Lower bounds from smaller clusters, for charges (−2, −2, +2, +3) of masses (5, 5, 2, 1) in a plane

Four point charges move in a continuous plane, with H = Σ pᵢ²/2mᵢ + Σᵢ<ⱼ qᵢqⱼ/rᵢⱼ and ħ = 1. Particles 1 to 4 have charges −2, −2, +2, +3 and masses 5, 5, 2, 1. E is the bottom of the spectrum, at zero total momentum, with identical particles symmetric in space. Labels such as 13 name groups of particles. Bound E by splitting H.

Bounds are rounded outwards (lower ones down, upper ones up). Gaps, and percentages of them, come from the printed numbers.

If H is split into pieces, E is at least the sum of their ground energies. An attraction −g/r with kinetic energy νk²/2, where the momentum k is conjugate to the separation, has the ground energy −2g²/ν. An isolated pair has ν = 1/mᵢ + 1/mⱼ:
attracting pairs | g | ν | energy alone
13, 23 | 4 | 0.7 | −320/7
14, 24 | 6 | 1.2 | −60

Drop the repulsions (12, 34) and divide each particle's kinetic energy equally among its attractions. Rounded down, the pairs get ν₁₃ = ν₂₃ = 0.35; ν₁₄ = ν₂₄ = 0.6, so E ≥ −2[2 × 16/0.35 + 2 × 36/0.6] ≥ −422.86. Better, particle 1 gives 0.65 to 13 and 0.35 to 14; 2 gives 0.65 to 23 and 0.35 to 24; 3 gives 0.5 to 13 and 0.5 to 23; 4 gives 0.5 to 14 and 0.5 to 24. Then ν₁₃ = ν₂₃ = 0.38; ν₁₄ = ν₂₄ = 0.57, and E ≥ −2[2 × 16/0.38 + 2 × 36/0.57] ≥ −421.06.

At zero total momentum p₁ can be eliminated, and any combination Σcₙpₙ with cⱼ − cᵢ = 1 (and c₁ = 0) is conjugate to the separation of i and j. A semidefinite program picks
k₁₃ = 0.44p₂ + p₃ + 0.274p₄, ν₁₃ = 0.49
k₁₄ = 0.359p₂ + 0.223p₃ + p₄, ν₁₄ = 0.814
k₂₃ = −0.44p₂ + 0.56p₃ − 0.166p₄, ν₂₃ = 0.49
k₂₄ = −0.359p₂ − 0.136p₃ + 0.641p₄, ν₂₄ = 0.814
To three decimals, Σνk² is 0.4p₂² + 0.699p₃² + 1.199p₄² + 0.4p₂·p₃ + 0.4p₂·p₄ + 0.399p₃·p₄, and twice the kinetic energy is 0.4p₂² + 0.7p₃² + 1.2p₄² + 0.4p₂·p₃ + 0.4p₂·p₄ + 0.4p₃·p₄. Unrounded, the latter minus the former is positive semidefinite. So E ≥ −2[2 × 16/0.49 + 2 × 36/0.814] ≥ −307.52.

A triple can also keep part of a repulsion. Each takes a positive part of the kinetic form, which fixes its three ν (rounded here, with their shares of the isolated values; the rest of each is spent in triples that lack that pair). Its energy is at least inf (hφ)/φ for its Hamiltonian h and any φ > 0 (Barta). Here log φ is a polynomial of 255 terms in compactified distances, and Bernstein expansions verify the infimum. With optimized shares:
134 (and likewise 234): potential −2.28/r₁₃ − 2.58/r₁₄ + 3/r₃₄, with ν₁₃ = 0.3155 (45%), ν₁₄ = 0.3855 (32%), ν₃₄ = 0.1604 (11%). Its pair 14 alone would have −34.53, and the triple is above −35.102.
123: potential −1.72/r₁₃ − 1.72/r₂₃ + 1.48/r₁₂, with ν₁₃ = 0.3195 (46%), ν₂₃ = 0.3195 (46%), ν₁₂ = 0.0273 (6.8%). Its pair 13 alone would have −18.52, and the triple is above −25.624.
124: potential −3.42/r₁₄ − 3.42/r₂₄ + 2.52/r₁₂, with ν₁₄ = 0.7274 (61%), ν₂₄ = 0.7274 (61%), ν₁₂ = 0.0478 (12%). Its pair 14 alone would have −32.16, and the triple is above −48.910.
So E ≥ −2 × 35.102 − 25.624 − 48.910 ≥ −144.74.

From above, 200 correlated Gaussians give E ≤ −119.15, in ball arithmetic. Relative to that energy:
pieces | E ≥ | gap | seconds
pairs, equal shares | −422.86 | 255% | –
pairs, tuned shares | −421.06 | 253% | –
pairs, mixed momenta | −307.52 | 158% | 0.02
triples | −144.74 | 21% | 190
Thus −144.74 ≤ E ≤ −119.15, from the row for triples. Triples close 86% of the gap that pairs leave.

The rest is uncertified. The triples' own trial energies add up to −143.23, so up to about 5.9% of their gap comes from bounding them, and the rest from the splitting. With the repulsions dropped, the best triples would give about −290. In the Gaussian state the repulsion is 43.2 (12) and 55.3 (34), or 52% of the pairs' gap of 188.37. Each triple's mean in that state exceeds its bound. The last column is the loss, relative to |E|, of the best splitting without that triple and its copies.
triple | mean | excess, over all copies | loss without it
134 (×2) | −26.991 | 16.222 | 49%
123 | −21.942 | 3.682 | 6.1%
124 | −43.231 | 5.679 | 25%

The relaxations' optimal ⟨1/r⟩, beside the Gaussian state's:
pairs | coupling | pairs' optimum | triples' optimum | Gaussians
12 | +4 | dropped | 9.6 | 10.8
13, 23 | −4 | 32.7 | 19 | 17.1
14, 24 | −6 | 29.5 | 18 | 16.7
34 | +6 | dropped | 6.6 | 9.22